Critical couplings of the well (e^(−r) + 8e^(−10r))/r in two dimensions, from Birman–Schwinger traces

In the continuum in two dimensions, H = −∇² − g v(r) (ħ = 1, mass ½), with v(r) = (e^(−r) + 8e^(−10r))/r. Bound states with |m| = 1 appear at couplings g₁ < g₂ < …. Bound the first two from the sums Tₙ = Σⱼ gⱼ⁻ⁿ, then repeat for |m| = 2 and for |m| = 3.

Bounds are rounded outwards (lower ones down, upper ones up). Percentages come from the printed numbers.

At zero energy the radial function is r f, with f″ + 3f′/r = −g v f and f(0) = 1. It decays when the Jost function D(g) = f(∞) vanishes. Expanding f = Σ(−g)ⁿfₙ gives f₀ = 1 and fₙ₊₁(r) = ∫₀^r s v(s) [1 − (s/r)²] fₙ(s) ds/2, and these nested integrals were enclosed with piecewise Taylor polynomials in 0.3 s. With D = Σ(−g)ⁿdₙ:

d₁ = ∫ r v dr/2 = 0.9
d₂ ≈ 0.3403795, d₃ ≈ 0.07323290, d₄ ≈ 0.01024326, d₅ ≈ 0.001007793, d₆ ≈ 0.00007355406

Decimals are shown rounded, and later steps use unrounded values. D is the determinant Π(1 − g/gⱼ) of a positive kernel, so T₁ = d₁, T₂ = d₁T₁ − 2d₂, and so on by Newton's identities:

T₂ ≈ 0.8100000 − 0.6807589 ≈ 0.1292411
T₃ ≈ 0.11631697 − 0.30634152 + 0.21969869 ≈ 0.02967414
T₄ ≈ 0.026706729 − 0.043991008 + 0.065909607 − 0.040973036 ≈ 0.007652292
T₅ ≈ 0.002071326, T₆ ≈ 0.0005744734

Positivity means Tₙ^(−1/n) < g₁ < Tₙ₋₁/Tₙ. By Bonferroni's inequalities, the first zero of D cut off at order n is a lower bound for odd n and an upper one for even n. A validated node count gives 3.4939 < g₁ < 3.4940, and brackets give each printed bound's relative error, from the middle of that interval.

n | Tₙ^(−1/n) | Tₙ₋₁/Tₙ | zero at order n
1 | 1.11 (68%) | none | 1.11 (68%)
2 | 2.78 (20%) | 6.97 (99%) | none
3 | 3.23 (7.6%) | 4.36 (25%) | 1.94 (44%)
4 | 3.38 (3.3%) | 3.88 (11%) | none
5 | 3.441 (1.5%) | 3.70 (5.9%) | 2.77 (21%)
6 | 3.468 (0.74%) | 3.61 (3.3%) | none

Four traces also define a 2×2 Ritz problem, (T₁ − gT₂)(T₃ − gT₄) = (T₂ − gT₃)², or g² − 28.14520g + 92.25258 = 0. Its roots G₁ ≈ 3.7874 and G₂ ≈ 24.358 give g₁ ≤ 3.79, 1.3 times closer than T₃/T₄, and g₂ ≤ 24.4. Taking G₂⁻⁴ ≈ 2.84×10⁻⁶ out of T₄ raises that trace's bound from 3.38105 to g₁ ≥ 3.38136, which removes 0.27% of its error. Taking G₁⁻³ ≈ 0.018407 out of T₃ gives g₂ ≥ 4.46, which is 24% below the node count's g₂ ≈ 5.8940.

For |m| = 2, the kernel is [1 − (s/r)⁴]/4:
d₁ = ∫ r v dr/4 = 9/20 = 0.45
d₂ ≈ 0.09289791, d₃ ≈ 0.01176818, d₄ ≈ 0.001032760
T₂ ≈ 0.20250000 − 0.18579582 ≈ 0.01670418
T₃ ≈ 0.0075168805 − 0.0418040598 + 0.0353045301 ≈ 0.001017351
T₄ ≈ 0.000457807868 − 0.001551783311 + 0.005295679516 − 0.004131038160 ≈ 0.00007066591
Then g² − 101.8177g + 1229.449 = 0, so 10.9 ≤ g₁ ≤ 14.1 and, from T₄, 12.2 ≤ g₂ ≤ 87.9.

For |m| = 3, the kernel is [1 − (s/r)⁶]/6:
d₁ = ∫ r v dr/6 = 0.3
d₂ ≈ 0.04250646, d₃ ≈ 0.003797599, d₄ ≈ 0.0002410198
T₂ ≈ 0.090000000 − 0.085012918 ≈ 0.004987082
T₃ ≈ 0.00149612457 − 0.01275193772 + 0.01139279766 ≈ 0.0001369845
T₄ ≈ 0.000041095352 − 0.000211983192 + 0.001139279766 − 0.000964079278 ≈ 4.312648×10⁻⁶
Then g² − 222.6365g + 5915.315 = 0, so 21.9 ≤ g₁ ≤ 30.9 and, from T₄, 23.6 ≤ g₂ ≤ 192.

In these two cases node counts give g₁ ≈ 12.157 and 26.106, and g₂ ≈ 15.438 and 30.132, so g₂/g₁ goes from 1.69 to 1.27 and 1.15. Bargmann's 1/T₁ now falls short of g₁ by 82% and 87%, and T₂^(−1/2) by 36% and 46%. These intervals don't order the second |m| = 1 level and the first |m| = 3 level, which the node count puts at g ≈ 5.8940 and 26.106.